Weighted cluster bounds for the extended Hubbard model of poly(1,3-cyclobutadienylene 2,5-pyrrolylene)

An infinite chain of C8H5N units is modelled by one π orbital on each of the sites A, B, C, D, E, F, G, L (carbon); M (NH). Each cell's bonds, with the far end's cell offset in brackets, are of five types:
  α: E–F, G–L, with t = 2.6
  β: A–B, A–D, B–C, C–D, with t = 2.4
  γ: C–E, L–A(1), with t = 2.2
  δ: F–G, with t = 2.2
  ζ: E–M, L–M, with t = 2.1
Coordination numbers are 3 for A, C, E and L, and 2 for B, D, F, G and M.

  H = Σ_bonds [−t T_ij + V q_i q_j] + Σ_sites [(U/2) q_i² + ε q_i],

with T_ij = Σ_σ (c†_iσ c_jσ + h.c.) and q_i = n_i − Z_i. Here V = 3 and U = 10; ε = 0, Z = 1 on A, B, C, D, E, F, G and L; ε = −1, Z = 2 on M. Energies are in eV. There is n = 1 electron per site (the neutral chain has 10 per cell, so it is doped), and e is the ground-state energy per site. How well do clusters of 2 to 8 sites bound e from below?

Bounds are rounded outwards (lower ones down, upper ones up), and levels are rounded down unless marked “about”. Unless stated otherwise, gaps and percentages come from the printed numbers.

Single bonds. Sharing each site's terms equally among its bonds writes H − μ Σ q_i, with μ = −4, as a sum of two-site operators h.
  α, 2 per cell (1 = E, 2 = F): h = −2.6 T_12 + 3 q_1 q_2 + (5/3) q_1² + 2.5 q_2² + (4/3) q_1 + 2 q_2. With N = 0 to 4 electrons the lowest levels are 23/6, −2.1847, −4.6832, 3.75 − 0.05√2929 ≥ 1.0439 and 10.5.
  β, 4 per cell (1 = A, 2 = B): h = −2.4 T_12 + 3 q_1 q_2 + (5/3) q_1² + 2.5 q_2² + (4/3) q_1 + 2 q_2. The levels are 23/6, −1.9848, −4.2880, 3.75 − 0.15√281 ≥ 1.2355 and 10.5.
  γ, 2 per cell (1 = C, 2 = E): h = −2.2 T_12 + 3 q_1 q_2 + (5/3)(q_1² + q_2²) + (4/3)(q_1 + q_2). The levels are 11/3, −28/15, −4.2365, 0.8 and 9.
  δ, 1 per cell (1 = F, 2 = G): h = −2.2 T_12 + 3 q_1 q_2 + 2.5(q_1² + q_2²) + 2(q_1 + q_2). The levels are 4, −1.7, 1 − 0.2√509 ≥ −3.5123, 2.3 and 12.
  ζ, 2 per cell (1 = E, 2 = M): h = −2.1 T_12 + 3 q_1 q_2 + (5/3) q_1² + 2.5 q_2² + (4/3) q_1 + 1.5 q_2. The levels are 40/3, 3.1791, −2.9527, 0.5 − 0.1√466 ≥ −1.6588 and 3.
A cell has ⟨Σ q_i⟩ = −1, so e ≥ [2 × (−4.6832) + 4 × (−4.288) + 2 × (−4.2365) − 3.5123 + 2 × (−2.9527) + 4]/9 = −4.4899.

Upper bounds come from trial states. Uncorrelated sites, filled at random so as to minimize just the on-site terms, have energy 347/576. A Hartree–Fock state (local spins up to 0.38, a net spin of 0.06 per site, densities that differ by up to 0.06 on equivalent sites) gives e ≤ −1.1848. Matrix-product states of bond dimension 16, 40 and 100 give e ≤ −1.3645, −1.3896 and −1.3931, the last with Sᶻ = 1/2 per cell. A gap is the distance from a lower bound to −1.3931, relative to the energy 347/576 + 1.3931 ≈ 1.9955 gained over the uncorrelated sites.

Anderson's clusters. Averaging a ground state over the lattice's symmetries keeps its energy and gives equivalent terms equal means. The equivalent sites are A ~ C, B ~ D, E ~ L and F ~ G. So if a cluster operator h has the same total coefficient, for each type of term, as one cell of H − μ Σ q_i, then 9e + μ = ⟨h⟩, which is at least the lowest level λ of h over all sectors of particle number and Sᶻ. Each bound has its own best μ, and a cluster's means refer to a mixture of the lowest states of h with the right density. Several clusters (I, II, …) may share h, and then their λ add. In equal sharing, each of them counts once for every symmetric copy that it has per cell. The table gives the lower bound on e when each total is shared equally, and when the shares are optimized. Sites are named by position, so B1 is site B of cell 1.
row | sites | shape | bonds | largest sector | equal weights | optimized | gap | seconds
(a) | E0 F0 G0; B0 C0 E0; E0 F0 M0 | path; path; path | 1α 1δ; 1β 1γ; 1α 1ζ | 9 | −2.8881 | −2.7008 | 66% | 0.4
(b) | E0 F0 G0; B0 C0 E0; E0 L0 M0 | path; path; path | 1α 1δ; 1β 1γ; 2ζ | 9 | −3.0456 | −2.7635 | 69% | 0.2
(c) | C0 E0 F0 M0; A0 B0 C0 D0; E0 F0 G0 L0 | star; 4-ring; path | 1α 1γ 1ζ; 4β; 2α 1δ | 36 | −2.0200 | −1.8222 | 22% | 0.5
(d) | B0 C0 E0 F0 M0; E0 F0 G0 L0 M0; A0 B0 C0 D0 E0 | tree; 5-ring; 4-ring, one dangling site | 1α 1β 1γ 1ζ; 2α 1δ 2ζ; 4β 1γ | 100 | −2.0930 | −1.6821 | 14% | 2
(e) | C0 E0 F0 G0 M0; A0 B0 C0 D0 E0; E0 F0 G0 L0 M0 | tree; 4-ring, one dangling site; 5-ring | 1α 1γ 1δ 1ζ; 4β 1γ; 2α 1δ 2ζ | 100 | −1.9064 | −1.6677 | 14% | 2
(f) | B0 C0 E0 F0 G0 M0; A0 B0 C0 D0 E0 F0; C0 E0 F0 G0 L0 M0 | tree; 4-ring, two dangling sites; 5-ring, one dangling site | 1α 1β 1γ 1δ 1ζ; 1α 4β 1γ; 2α 1γ 1δ 2ζ | 400 | −1.9914 | −1.6031 | 11% | 10
(g) | B0 C0 E0 F0 G0 M0; L0 A1 B1 C1 D1 E1; C0 E0 F0 G0 L0 M0 | tree; 4-ring, two dangling sites; 5-ring, one dangling site | 1α 1β 1γ 1δ 1ζ; 4β 2γ; 2α 1γ 1δ 2ζ | 400 | −2.1770 | −1.5765 | 9.2% | 9
(h) | B0 C0 E0 F0 G0 L0 M0; A0 B0 C0 D0 E0 F0 G0 | 5-ring, two dangling sites; 4-ring, three dangling sites | 2α 1β 1γ 1δ 2ζ; 1α 4β 1γ 1δ | 1225 | −1.8224 | −1.5791 | 9.3% | 7
(i) | B0 C0 E0 F0 G0 L0 M0; A0 B0 C0 D0 E0 F0 M0 | 5-ring, two dangling sites; 4-ring, three dangling sites | 2α 1β 1γ 1δ 2ζ; 1α 4β 1γ 1ζ | 1225 | −1.7960 | −1.5601 | 8.4% | 6
(j) | A0 B0 C0 D0 E0 F0 G0 M0; B0 C0 D0 E0 F0 G0 L0 M0 | 4-ring, four dangling sites; 5-ring, three dangling sites | 1α 4β 1γ 1δ 1ζ; 2α 2β 1γ 1δ 2ζ | 4900 | −1.6780 | −1.5248 | 6.6% | 31
With equal weights (d), (f) and (g) each lose to some smaller cluster. Optimized, (e) with 5 sites beats every equal-weight row.

Number the sites as listed, from 1. Row (b) has bonds α 12, δ 23 in I, β 12, γ 23 in II and ζ 13 23 in III. In its certificate, at μ = −2.8, h is the sum over rows of the coefficient times the average of the operators.
operators | equal share | mean at equal shares (uncertified) | optimized coefficient, rounded
q_i² on E and L, total 10:
  I: q_1² | 1/4 | 0.47 | 5.49
  II: q_3² | 1/2 | 0.35 | 0.18
  III: q_1², q_2² | 1/4 | 0.43 | 4.33
q_i² on F and G, total 10:
  I: q_2² | 1/2 | 0.48 | 10.05
  I: q_3² | 1/2 | 0.04 | −0.05
q_i on E and L, total 5.6:
  I: q_1 | 1/4 | 0.14 | 3.51
  II: q_3 | 1/2 | −0.28 | −0.51
  III: q_1, q_2 | 1/4 | 0.31 | 2.6
q_i on F and G, total 5.6:
  I: q_2 | 1/2 | −0.13 | 5.63
  I: q_3 | 1/2 | −0.01 | −0.03
The terms that leave no choice add −5.2 T_12 − 2.2 T_23 + 6 q_1 q_2 + 3 q_2 q_3 on I; −9.6 T_12 − 4.4 T_23 + 10 q_2² + 10 q_1² + 12 q_1 q_2 + 6 q_2 q_3 + 5.6 q_2 + 5.6 q_1 on II; −4.2(T_13 + T_23)/2 + 5 q_3² + 6(q_1 q_3 + q_2 q_3)/2 + 1.8 q_3 on III.
With 0, 1, 2, … electrons the lowest levels are about 15.38, −1.45, −7.636, −7.638, −7.637, 6.49, 33.60 on I; 27.49, −2.51, −17.554, −17.561, −17.561, 7.85, 48.87 on II; 30.13, 10.25, −0.81, −2.474, −2.474, 0.81, 6.93 on III. The proved minima give e ≥ [−7.6377 − 17.5615 − 2.4741 + 2.8]/9 = −2.7637. A separate certificate, not shown, has less rounded coefficients, and its own minima over all particle numbers give −2.7635. Equal weights let ⟨q_1⟩ in III exceed ⟨q_3⟩ in II by 0.59, and the optimum brings both to about −0.04.

Reweighting (b) gains 0.2821, or 17% of its gap at equal weights. By the unrounded bounds of separate runs, reweighting only q_i² gives 44% of that gain and only q_i gives 33%.

The gap 1.3704 of (b) splits among the terms of H by the difference of their uncertified means:
term | coefficient per site | mean in the bound | in the best trial state | part of the gap
T_ij on α bonds | −26/45 | 1.6523 | 1.2254 | 0.2467
T_ij on β bonds | −16/15 | 1.7336 | 0.8564 | 0.9357
T_ij on δ bonds | −11/45 | 0.7919 | 1.0168 | −0.0550
T_ij on ζ bonds | −7/15 | 1.1004 | 0.6894 | 0.1918
q_i² on A and C | 10/9 | 0.4413 | 0.3902 | −0.0568
q_i² on B and D | 10/9 | 0.3910 | 0.2200 | −0.1900
q_i² on E and L | 10/9 | 0.3168 | 0.3604 | 0.0484
q_i² on M | 5/9 | 0.4941 | 0.2273 | −0.1482
q_i q_j on α bonds | 2/3 | −0.2451 | −0.1542 | 0.0606
q_i q_j on β bonds | 4/3 | −0.3264 | −0.0868 | 0.3195
q_i q_j on γ bonds | 2/3 | −0.1436 | −0.1040 | 0.0264
q_i q_j on ζ bonds | 2/3 | −0.1328 | −0.0610 | 0.0479
q_i on M | −1/9 | −0.4360 | −0.2175 | −0.0243
Three smaller terms, not listed, make up −0.0323.

Result: −1.5248 ≤ e ≤ −1.3931 eV, a gap of 6.6%. The lower bound comes from row (j), by a separate certificate that is not shown. The best mean-field energy found, −1.1848, is too high by 0.2083 to 0.3400.